Five strictly correlated electrons in a Gaussian cloud

In continuous three-dimensional space, five electrons have a density ρ ∝ exp(−r²). Pairs at distance d repel with w = 1/√(d² + 1). V is the least mean repulsion of any plan, a joint distribution of the 5 positions with density ρ.

Bounds on V are rounded outwards (lower ones down, upper ones up), and percentages come from the printed numbers.

A first bound uses only ∫r²ρ = 5·1.5 = 7.5. As Σ_{i<j} d² = 5Σ|r_i|² − |Σr_i|², the mean d² of the 10 pairs is at most (1/2)·7.5 = 3.75, and since w is falling and convex in d², V is at least 10 times w at that d²: V ≥ 4.58.

Upper bounds. The mean number N(r) within r is 1, 2, … at r = 0.709, 0.967, 1.21, 1.52. Cut ρ into 2000 thin shells of equal weight, deal them into 400 equally likely configurations, optimize each one's angles and rotate it at random. Placing electrons at N(r) = t, 1 + t, 2 + t, … for 0 < t < 1 gives V ≤ 4.96002, the zigzag t, 2 − t, 2 + t, 4 − t, 4 + t gives 4.94251, and annealing the deal gives 4.93997 (4 s).

Lower bounds. Suppose w ≥ g = u(r) + u(r′) + Σ_{l≤L} K_l(r, r′) P_l(cos θ) at all radii and mutual angles θ, where each kernel K_l is positive semidefinite. Summed over all pairs and self-pairs, its term is a sum of squared multipole moments, which average at least those of ρ (zero for l > 0). So V ≥ 4∫ρu + ½∬ρρK₀ − ½Σ∫ρK_l(r, r). A semidefinite program finds g in 18 radial splines, and interval arithmetic checks it everywhere, lowering it slightly where needed. Gaps to the best plan are relative to its repulsion:
L | unknowns | V ≥ | gap | time | g at r = r′ = 1.1
0 | 171 | 4.21820 | 15% | 6 s | 0.414
1 | 342 | 4.91977 | 0.41% | 7 s | 0.535 + 0.146 cos θ
2 | 513 | 4.93865 | 0.027% | 8 s | 0.555 + 0.174 cos θ + 0.033 P₂
3 | 684 | 4.93867 | 0.026% | 9 s | 0.555 + 0.174 cos θ + 0.033 P₂
4 | 855 | 4.93868 | 0.026% | 12 s | 0.555 + 0.174 cos θ + 0.033 P₂
Terms of g under 0.0005 in size are left out.

So 4.93868 ≤ V ≤ 4.93997. What follows is uncertified.

The bound's derivative approximates the Kantorovich potential v = δV/δρ; a trap −v would balance the repulsion. The last three columns are averages over the best plan, for an electron at r and for the count within r:
r | N(r) | ρ | v − v(2) | outward force | distance to nearest neighbour | count's variance
0.39 | 0.20 | 0.77 | 1.02 | 0.42 | 1.3 | 0.16
0.58 | 0.60 | 0.64 | 0.926 | 0.56 | 1.3 | 0.24
0.73 | 1.07 | 0.53 | 0.834 | 0.64 | 1.3 | 0.22
0.86 | 1.56 | 0.43 | 0.747 | 0.68 | 1.4 | 0.38
0.97 | 2.01 | 0.35 | 0.670 | 0.70 | 1.3 | 0.45
1.1 | 2.55 | 0.27 | 0.577 | 0.72 | 1.3 | 0.33
1.2 | 2.95 | 0.21 | 0.506 | 0.71 | 1.4 | 0.25
1.3 | 3.32 | 0.17 | 0.436 | 0.70 | 1.4 | 0.27
1.5 | 3.94 | 0.095 | 0.300 | 0.66 | 1.5 | 0.15
1.7 | 4.39 | 0.050 | 0.173 | 0.62 | 1.6 | 0.24
2 | 4.77 | 0.016 | 0 | 0.54 | 1.8 | 0.18

How closely the rounded series for g follow w at r = r′ = 1.1:
θ | w | L = 1 | L = 2 | L = 4
15° | 0.961 | 0.676 | 0.753 | 0.753
30° | 0.869 | 0.661 | 0.726 | 0.726
45° | 0.765 | 0.638 | 0.686 | 0.686
60° | 0.673 | 0.608 | 0.638 | 0.638
75° | 0.598 | 0.573 | 0.587 | 0.587
90° | 0.541 | 0.535 | 0.539 | 0.539
105° | 0.497 | 0.497 | 0.497 | 0.497
120° | 0.465 | 0.462 | 0.464 | 0.464
150° | 0.426 | 0.409 | 0.425 | 0.425
180° | 0.414 | 0.389 | 0.414 | 0.414

Each program's dual is a relaxed pair distribution. In any plan 5 + 2⟨Σ_{i<j} P_l(cos θ)⟩ is a mean square, but these distributions need to keep it nonnegative only for l ≤ L:
l | L = 1 | L = 2 | L = 4 | plan
1 | 0.1 | 0.2 | 0.2 | 0.2
2 | −2.8 | 0.4 | 0.4 | 0.4
3 | 11 | 6 | 6 | 7
4 | 8 | 10 | 10 | 7
5 | −0.6 | −0.1 | 0.1 | 3
6 | 5 | 7 | 6 | 5

Some of the plan's configurations, as radii and angles from the outermost, with their repulsion before rounding:
1.6 at 0°, 1.5 at 130°, 1.0 at 105°, 1.0 at 105°, 0.31 at 60°: repulsion 4.96
1.7 at 0°, 1.5 at 137°, 1.1 at 109°, 0.90 at 95°, 0.45 at 70°: repulsion 4.95
2.1 at 0°, 1.3 at 152°, 0.93 at 96°, 0.92 at 95°, 0.54 at 63°: repulsion 4.88
1.9 at 0°, 1.2 at 126°, 1.2 at 122°, 0.74 at 82°, 0.62 at 74°: repulsion 4.96
1.7 at 0°, 1.3 at 128°, 1.2 at 119°, 0.68 at 83°, 0.67 at 83°: repulsion 5.00